Certified correlations of a spin-½ Heisenberg strip with three sites and three triangles per cell

Each cell n ∈ ℤ has spins aₙ, bₙ and cₙ of length ½ (ħ = 1), and

H = Σₙ [2 (aₙ·bₙ + bₙ·cₙ) + aₙ·cₙ + aₙ·aₙ₊₁ + cₙ·cₙ₊₁ + cₙ·aₙ₊₁].

Bound the mean of O = bₙ·aₙ₊₁, averaged over n, in every ground state, and then other correlations.

Bounds, including those on probabilities, are rounded outwards (lower ones down, upper ones up). Widths and probabilities come from the printed bounds.

The spectrum of O runs from −0.75 to 0.25. A matrix-product state of bond dimension χ = 48 has energy at most U = −2.4761 per cell. A ground state of H is a trial state for H + tΣₙO, so if that operator's energy is at least L(t), then t⟨O⟩ ≥ L(t) − U.

For t = 2, that operator is the sum of the translates of

K = 2 a₂·b₂ + 2 b₂·c₂ + a₂·c₂ + a₂·a₃ + c₁·c₂ + 0.25 c₁·a₂ + 0.75 c₂·a₃ + 2 b₂·a₃.

The sectors of K begin at −2.6181 for total spin ½, −1.577 for 3/2 and 2.5 for 5/2. So ⟨O⟩ ≥ (−2.619 + 2.4761)/2 ≥ −0.072.

Averaged over translations, any state's density matrix on the consecutive sites a₁, b₁, c₁, a₂, b₂, c₂, a₃, b₃, c₃, a₄, b₄ (written a₁…b₄) has equal marginals on its first and last eight spins. Minimizing the energy over all such matrices, at round values of t picked with hindsight from the optimization below, gives:

t | L(t) | ⟨O⟩
−10 | −4.853 | ≤ 0.238
−5 | −3.645 | ≤ 0.234
−2 | −2.954 | ≤ 0.239
0.5 | −2.448 | ≥ 0.056
1 | −2.369 | ≥ 0.107
2 | −2.310 | ≥ 0.083

With t optimized for each side, and shown rounded, the interval closes as follows. Each row rests on separate certificates, which are not printed. At infinite t, H drops out, which leaves a bound on O alone, such as an end of its spectrum. Widths are fractions of the operator's spectral range.

best cluster tried of each length, by L(0) | L(0) | best t (lower, upper) | ⟨O⟩ | width | time
c₁…a₃ | −2.837 | 1.7, −∞ | −0.038 to 0.25 | 29% | 0.05 s
a₁…c₂ | −2.837 | 1.7, −∞ | −0.038 to 0.25 | 29% | 0.06 s
a₁…a₃ | −2.666 | 1.49, −27 | 0.005 to 0.25 | 25% | 0.08 s
c₁…a₄ | −2.607 | 1.7, −12 | 0.089 to 0.248 | 16% | 0.1 s
a₁…c₃ | −2.558 | 1.404, −6.6 | 0.106 to 0.242 | 14% | 0.3 s
a₁…a₄ | −2.549 | 1.377, −5.4 | 0.108 to 0.238 | 13% | 0.9 s
a₁…b₄ | −2.538 | 1.32, −4.0 | 0.113 to 0.234 | 12% | 3 s

Without any U, a₁…b₄ allows −0.75 to 0.25; with U = −1.49999 (χ = 1), −0.405 to 0.25; with U = −2.263 (χ = 2), −0.015 to 0.25; with U = −2.436 (χ = 4), 0.085 to 0.242; with U = −2.4679 (χ = 8), 0.107 to 0.236.

The same method bounds other means. The last two columns, from the density matrix that gives L(0) and from the trial state, are uncertified.

operator | spectral range | proved on a₁…b₄ | width | at L(0) | trial state
aₙ·bₙ | 1 | −0.616 to −0.311 | 31% | −0.477 | −0.472
aₙ·cₙ | 1 | 0.178 to 0.25 | 7.2% | 0.237 | 0.232
aₙ·aₙ₊₁ | 1 | −0.401 to −0.144 | 26% | −0.285 | −0.263
cₙ·aₙ₊₁ | 1 | −0.414 to −0.175 | 24% | −0.298 | −0.296
bₙ·aₙ₊₁ | 1 | 0.113 to 0.234 | 12% | 0.189 | 0.183
bₙ·bₙ₊₁ | 1 | −0.261 to −0.047 | 21% | −0.156 | −0.144
aₙ·bₙ₊₁ | 1 | 0.082 to 0.214 | 13% | 0.159 | 0.141
cₙ·aₙ₊₂ | 1 | 0.084 to 0.222 | 14% | 0.167 | 0.147
aₙ·cₙ₊₁ | 1 | −0.289 to −0.053 | 24% | −0.174 | −0.136

These averages over n have consequences. The spins aₙ and bₙ are entangled for at least some n, as −0.311 < −0.25, the limit for separable states, and form a singlet with mean probability 56.1 to 86.6%. The term aₙ·cₙ has a positive mean energy, at least 0.178.